Intermediate Hamiltonians for a spiked oscillator in two dimensions

In the continuum in two dimensions, H = −∇² + V(r) (ħ = 1, mass ½), with V(r) = r² + 0.1/r^(5/2). Bound the lowest level E with m = 0 and with |m| = 1, by splitting off a solvable harmonic Hamiltonian H₀ and projecting the rest on N functions. Errors, in brackets, are relative to the kinetic energy.

Bounds are rounded outwards (lower ones down, upper ones up). Errors come from the printed numbers.

Write H = H₀ + W with W > 0. By Cauchy–Schwarz, W ≥ Σ|i⟩(B⁻¹)ᵢⱼ⟨j| for any N functions, where Bᵢⱼ = ⟨i|1/W|j⟩. Bazley takes H₀'s lowest eigenstates, so the levels are bounded below by those of an N×N matrix, but capped at the first level of H₀ that is left out. Ritz's upper bound uses ⟨i|W|j⟩ in place of B⁻¹. Integrals and eigenvalues are enclosed in interval arithmetic, and errors are measured from the middle of a validated node count's interval. The tables give that matrix's lowest eigenvalue, the cap, and the resulting bounds.

For m = 0, 2.856 < E < 2.857, with a kinetic energy near 1.07, and the next level is between 6.917 and 6.918, with a kinetic energy near 3.08. The base potential r² leaves W = 0.1/r^(5/2). H₀'s levels begin 2, 6 and 10, and its first two reduced radial functions are √r e^(−r²/2) and (1 − r²)√r e^(−r²/2). In the first, ⟨1/W⟩ ≈ 11.33003, whose inverse 0.0882610 replaces a ⟨W⟩ that diverges. For N = 2, with normalized functions, B ≈ [[11.3300, −14.1625], [−14.1625, 43.1957]] and B⁻¹ ≈ [[0.149554, 0.0490339], [0.0490339, 0.0392271]].
N | matrix's lowest | cap | lower | Ritz | lower, next level
1 | 2.088 | 6 | 2.08 (73%) | infinite | 6.00 (30%)
2 | 2.149 | 10 | 2.14 (67%) | not tried | 6.03 (29%)
3 | 2.195 | 14 | 2.19 (62%) | not tried | 6.07 (28%)
4 | 2.232 | 18 | 2.23 (59%) | not tried | 6.11 (26%)
6 | 2.289 | 26 | 2.28 (54%) | not tried | 6.17 (24%)

Lowering the base to r² − 6 makes W more nearly constant, but lowers the caps. In its lowest state, ⟨1/W⟩ ≈ 0.1528142, whose inverse 6.54389 replaces a ⟨W⟩ that diverges. For N = 2, with normalized functions, B ≈ [[0.1528142, −0.01093606], [−0.01093606, 0.1561546]] and B⁻¹ ≈ [[6.57686, 0.460601], [0.460601, 6.43617]].
N | matrix's lowest | cap | lower | Ritz | lower, next level
1 | 2.544 | 0 | 0.00 (267%) | infinite | 0.00 (225%)
2 | 2.523 | 4 | 2.52 (31%) | not tried | 4.00 (95%)
3 | 2.527 | 8 | 2.52 (31%) | not tried | 6.47 (15%)
4 | 2.534 | 12 | 2.53 (31%) | not tried | 6.47 (15%)
6 | 2.5499 | 20 | 2.54 (30%) | not tried | 6.49 (14%)
The cap sets the lower bound on E at N = 1.
The lowered base gives the better lower bound on E at N = 2, 3, 4 and 6.

For |m| = 1, 4.11470 < E < 4.11471, with a kinetic energy near 1.94, and the next level is between 8.1307 and 8.1308, with a kinetic energy near 3.93. With the base r², H₀'s levels begin 4, 8 and 12, and its first two reduced radial functions are r^(3/2) e^(−r²/2) and (1 − r²/2)r^(3/2) e^(−r²/2). In the first, ⟨1/W⟩ ≈ 25.4926, whose inverse 0.0392271 replaces ⟨W⟩ ≈ 0.122542. For N = 2, with normalized functions, B ≈ [[25.4926, −22.5325], [−22.5325, 61.3415]] and B⁻¹ ≈ [[0.0580863, 0.0213368], [0.0213368, 0.0241398]].
N | matrix's lowest | cap | lower | Ritz | lower, next level
1 | 4.0392 | 8 | 4.039 (3.9%) | 4.1226 (0.41%) | 8.00 (3.3%)
2 | 4.05797 | 12 | 4.057 (3.0%) | 4.1197 (0.26%) | 8.02 (2.8%)
3 | 4.06898 | 16 | 4.068 (2.4%) | 4.1185 (0.20%) | 8.042 (2.3%)
4 | 4.0763 | 20 | 4.076 (2.0%) | 4.1179 (0.16%) | 8.054 (2.0%)
6 | 4.0853 | 28 | 4.085 (1.5%) | 4.1172 (0.13%) | 8.071 (1.5%)

Lowering the base to r² − 6 makes W more nearly constant, but lowers the caps. In its lowest state, ⟨1/W⟩ ≈ 0.1637503, whose inverse 6.10686 replaces ⟨W⟩ ≈ 6.12254. For N = 2, with normalized functions, B ≈ [[0.1637503, −0.002362042], [−0.002362042, 0.1636046]] and B⁻¹ ≈ [[6.10813, 0.0881862], [0.0881862, 6.11357]].
N | matrix's lowest | cap | lower | Ritz | lower, next level
1 | 4.10686 | 2 | 2.00 (109%) | 4.1226 (0.41%) | 2.00 (156%)
2 | 4.10619 | 6 | 4.1061 (0.44%) | 4.1197 (0.26%) | 6.00 (54%)
3 | 4.10641 | 10 | 4.1064 (0.43%) | 4.1185 (0.20%) | 8.114 (0.43%)
4 | 4.10675 | 14 | 4.1067 (0.41%) | 4.1179 (0.16%) | 8.114 (0.43%)
6 | 4.10743 | 22 | 4.1074 (0.38%) | 4.1172 (0.13%) | 8.116 (0.38%)
The cap sets the lower bound on E at N = 1.
The lowered base gives the better lower bound on E at N = 2, 3, 4 and 6.